Ground state of 23 particles with the Yukawa repulsion exp(−2r)/r on a ring torus

23 identical classical particles lie on the torus (ρ − 1.5)² + z² = 1 (ρ is the distance from the z axis). Each of the 253 pairs adds v = exp(−2r)/r, with r the straight-line distance. Enclose the lowest energy E₀ over all configurations.

Bounds are rounded outwards (lower ones down, upper ones up). Gaps come from the printed bounds, and shares of the gap are rounded so that they add up.

The tangent in r² at r = 3.62 gives v ≥ 0.0010145 − 6.2299×10⁻⁵r² (rounded outwards). All points lie in a ball of squared radius 6.25, so Σ_pairs r² ≤ 3306.25, and E₀ ≥ 0.05. A regular 23-gon at ρ = 2.5 has the distances 0.681, 1.349, 1.992, 2.598, 3.155, 3.654, 4.085, 4.439, 4.711, 4.895, 4.988. Unrounded, they give v = 0.376, 0.0499, 0.00934, 0.00213, 0.000576, 0.000183, 6.93×10⁻⁵, 3.14×10⁻⁵, 1.72×10⁻⁵, 1.14×10⁻⁵, 9.32×10⁻⁶, so E₀ ≤ 10.09.

The best of 600 numerical descents (point group C1), with its particles grouped by place on the meridian, and with distances and energies from the unrounded positions:
particles | ρ | z | azimuths φ (°) | nearest r | Σv within
1 | 0.507 | 0.116 | 76 | 1.526 | 0
5 | 1.32 to 1.86 | 0.93 to 1 | 36 97 159 246 332 | 1.52 to 1.63 | 0.07883
2 | 2.23 to 2.24 | 0.67 to 0.69 | 200 292 | 1.47 to 1.48 | 0.00051
9 | 2.35 to 2.5 | −0.52 to 0.32 | 0 30 66 101 132 167 229 263 326 | 1.45 to 1.5 | 0.23666
2 | 1.98 to 2 | −0.88 to −0.87 | 196 297 | 1.482 | 0.00069
3 | 1.53 to 1.55 | −0.999 | 64 142 352 | 1.5 to 1.61 | 0.02663
1 | 1.111 | −0.921 | 246 | 1.546 | 0
Pairs between rows add 1.50769. The total, verified and rounded up, gives E₀ ≤ 1.852.

Let K(x, x′) = Σ_m K_m(s, s′) cos m(φ − φ′), s being the place on the meridian. If each K_m is a positive semidefinite form in a few functions of s, then Σ_ij K, with i = j included, is a sum of squares. Subtracting it and sharing the one-body terms among the pairs gives E₀ ≥ 253 min [v − 2K(x, x′) + W(x) + W(x′)] with W = −K(x, x)/22. With functions adapted to the trial configuration above, a semidefinite program picks K at sampled positions, and the minimum is then bounded rigorously on small cells that cover all positions. Its dual, the relaxed optimum, is a pair distribution that no configuration need have. The table gives its (uncertified) particle count and mean z in zones cut midway between the rows above, omitting zones with under 0.01 and merging neighbours whose means nearly coincide. Gaps are relative to 23a|v′(a)| = 3.05, with a = 1.50 the median nearest distance.
functions for m = 0, 1, … | relaxed optimum | lower bound | gap | seconds
4 3 1 1 | 0.03 at 0.25, 5.87 at 0.92, 5.39 at 0.78, 9.42 at −0.8, 2.18 at −0.99, 0.11 at −0.88 | 0.68 | 38% | 6.6
6 3 3 2 1 1 | 0.02 at 0.14, 3.63 at 0.95, 7.64 at 0.64, 8.37 at −0.63, 3.34 at −0.92 | 1.271 | 19% | 8.1
8 7 5 4 3 2 1 1 | 0.57 at 0.16, 4.73 at 0.91, 3.79 at 0.69, 7.79 at −0.21, 3.12 at −0.84, 0.89 at −0.99, 2.11 at −0.88 | 1.740 | 3.7% | 7.8
10 9 9 7 6 5 4 3 2 2 1 | 0.57 at 0.16, 5.42 at 0.92, 2.23 at 0.67, 8.32 at −0.1, 2.89 at −0.85, 1.88 at −0.99, 1.69 at −0.86 | 1.812 | 1.3% | 11
13 12 11 11 9 7 6 6 5 4 3 2 2 1 1 | 0.57 at 0.1, 4.99 at 0.93, 2.59 at 0.68, 8.96 at −0.13, 2.23 at −0.86, 1.8 at −0.99, 1.86 at −0.88 | 1.821 | 1.0% | 28

Of the best kernel's gap of 0.031 (with shares from unrounded values), 25% is the trial's Σ_ij K, led by m = 3 (7%), m = 1 (7%), m = 2 (5%) and m = 0 (3%). Passing from sampled positions to whole cells loses 16%, and the rest is pairs above the minimum.

In all, 1.821 ≤ E₀ ≤ 1.852, a gap of 1.0% against the tangent's 59%.